Model of an ion on a combination sideband and a blue sideband: fifth level of a sector

A doublet (σz = ±1, σ₊ = σ₋† = |↑⟩⟨↓|) couples to untruncated oscillators a and b. In units of a's quantum,
H = a†a + 0.5b†b + σz + 0.3(abσ₊ + a†b†σ₋) + (a†σ₊ + aσ₋).
Enclose the fifth-lowest eigenvalue E among the states that H connects to |0,1,↓⟩ (no quanta in a, one in b).

Bounds are rounded outwards (lower ones down, upper ones up). Gaps come from the printed numbers.

abσ₊ annihilates |0,1,↓⟩, and a†σ₊ and a†b†σ₋ alternately generate |0,1,↓⟩, |1,1,↑⟩, |2,2,↓⟩, |3,2,↑⟩, |4,3,↓⟩, …. In this chain d(n) = ⟨n|H|n⟩ and β(n) = ⟨n−1|H|n⟩², counting sites from 0.
|2j,j+1,↓⟩: d(2j) = 2j + 0.5(j+1) − 1 = 2.5j − 0.5, β(2j) = 0.09(j+1)(2j).
|2j+1,j+1,↑⟩: d(2j+1) = (2j+1) + 0.5(j+1) + 1 = 2.5j + 2.5, β(2j+1) = 2j+1.
Thus d = −0.5, 2.5, 2, 5, 4.5, 7.5, 7, 10, … and β = 0, 1, 0.36, 3, 1.08, 5, 2.16, 7, ….

For any weight q > 0, a link can lower the energy by at most qψ(n)² + (β/q)ψ(n−1)², by a completed square. So H ≥ diag R, with R(n) = d(n) − q(n) − β(n+1)/q(n+1) and q(0) = 0. For the tail, q(2j) = 0.5(j+1) and q(2j+1) = 0.5(2j+1) give, for n ≥ 1,
R(2j) = 2.5j − 0.5 − 0.5(j+1) − 2 = 2j − 3,
R(2j+1) = 2.5j + 2.5 − 0.5(2j+1) − 0.18(2j+2) = 1.14j + 1.64.
Beyond site 12, R(n) ≥ R(13) = 8.48 ≥ x = 4.905, so there the pivots of H − x, eliminated inwards by p(n) = d(n) − x − β(n+1)/p(n+1), are at least q(n). From q(13) = 6.5, rounding down:
p(12): 9.595 − 13/6.5 → 7.595
p(11): 10.095 − 7.56/7.595 → 9.099
p(10): 7.095 − 11/9.099 → 5.886
p(9): 7.595 − 5.4/5.886 → 6.677
p(8): 4.595 − 9/6.677 → 3.247
p(7): 5.095 − 3.6/3.247 → 3.986
p(6): 2.095 − 7/3.986 → 0.338
p(5): 2.595 − 2.16/0.338 → −3.796
p(4): −0.405 + 5/3.796 → 0.912
p(3): 0.095 − 1.08/0.912 → −1.09
p(2): −2.905 + 3/1.09 → −0.153
p(1): −2.405 + 0.36/0.153 → −0.053
p(0): −5.405 + 1/0.053 → 13.462
With four negative pivots, Sylvester's law of inertia allows at most four levels below x, so E ≥ 4.905.

Cutting the chain after site 12 can only raise each level (Ritz). At x = 4.907, rounding up:
p(12): 9.593 → 9.593
p(11): 10.093 − 7.56/9.593 → 9.305
p(10): 7.093 − 11/9.305 → 5.911
p(9): 7.593 − 5.4/5.911 → 6.68
p(8): 4.593 − 9/6.68 → 3.246
p(7): 5.093 − 3.6/3.246 → 3.984
p(6): 2.093 − 7/3.984 → 0.336
p(5): 2.593 − 2.16/0.336 → −3.835
p(4): −0.407 + 5/3.835 → 0.897
p(3): 0.093 − 1.08/0.897 → −1.111
p(2): −2.907 + 3/1.111 → −0.206
p(1): −2.407 + 0.36/0.206 → −0.659
p(0): −5.407 + 1/0.659 → −3.889
Five are negative, so E < 4.907.

Likewise, with more digits and enough sites to converge, for levels 1 to 6:
level | uncoupled | lower | upper
1 | −0.5 | −0.8166 | −0.8165
2 | 2 | 0.9998 | 0.9999
3 | 2.5 | 2.7907 | 2.7908
4 | 4.5 | 3.1081 | 3.1082
5 | 5 | 4.9058 | 4.9059
6 | 7 | 6.0469 | 6.0470
Levels 3 and 4 stay at least 0.317 apart.

Levels 4 to 6 have the mean spacing D ≈ 1.47. Each row is a separate certificate, whose pivots keep more digits than the worked ones.
last site kept | lower (pivots) | upper (chain cut there) | gap/D | time
4 | 3.00 (tail) | 6.31 | 2.3 | 3 ms
5 | 3.00 (tail) | 6.00 | 2.0 | 3 ms
7 | 4.82 | 5.14 | 0.22 | 5 ms
10 | 4.9035 | 4.9082 | 0.0032 | 5 ms
12 | 4.905797 | 4.905861 | 4.4e-5 | 3 ms
15 | 4.905829604 | 4.905829665 | 4.1e-8 | 4 ms
(tail): set by the least R further out.

The uncertified eigenvector's largest weights are 50.0% on |6,4,↓⟩, 22.0% on |7,4,↑⟩ and 7.6% on |4,3,↓⟩, with ⟨a†a⟩ ≈ 5.97, ⟨b†b⟩ ≈ 3.82 and ⟨σz⟩ ≈ −0.355.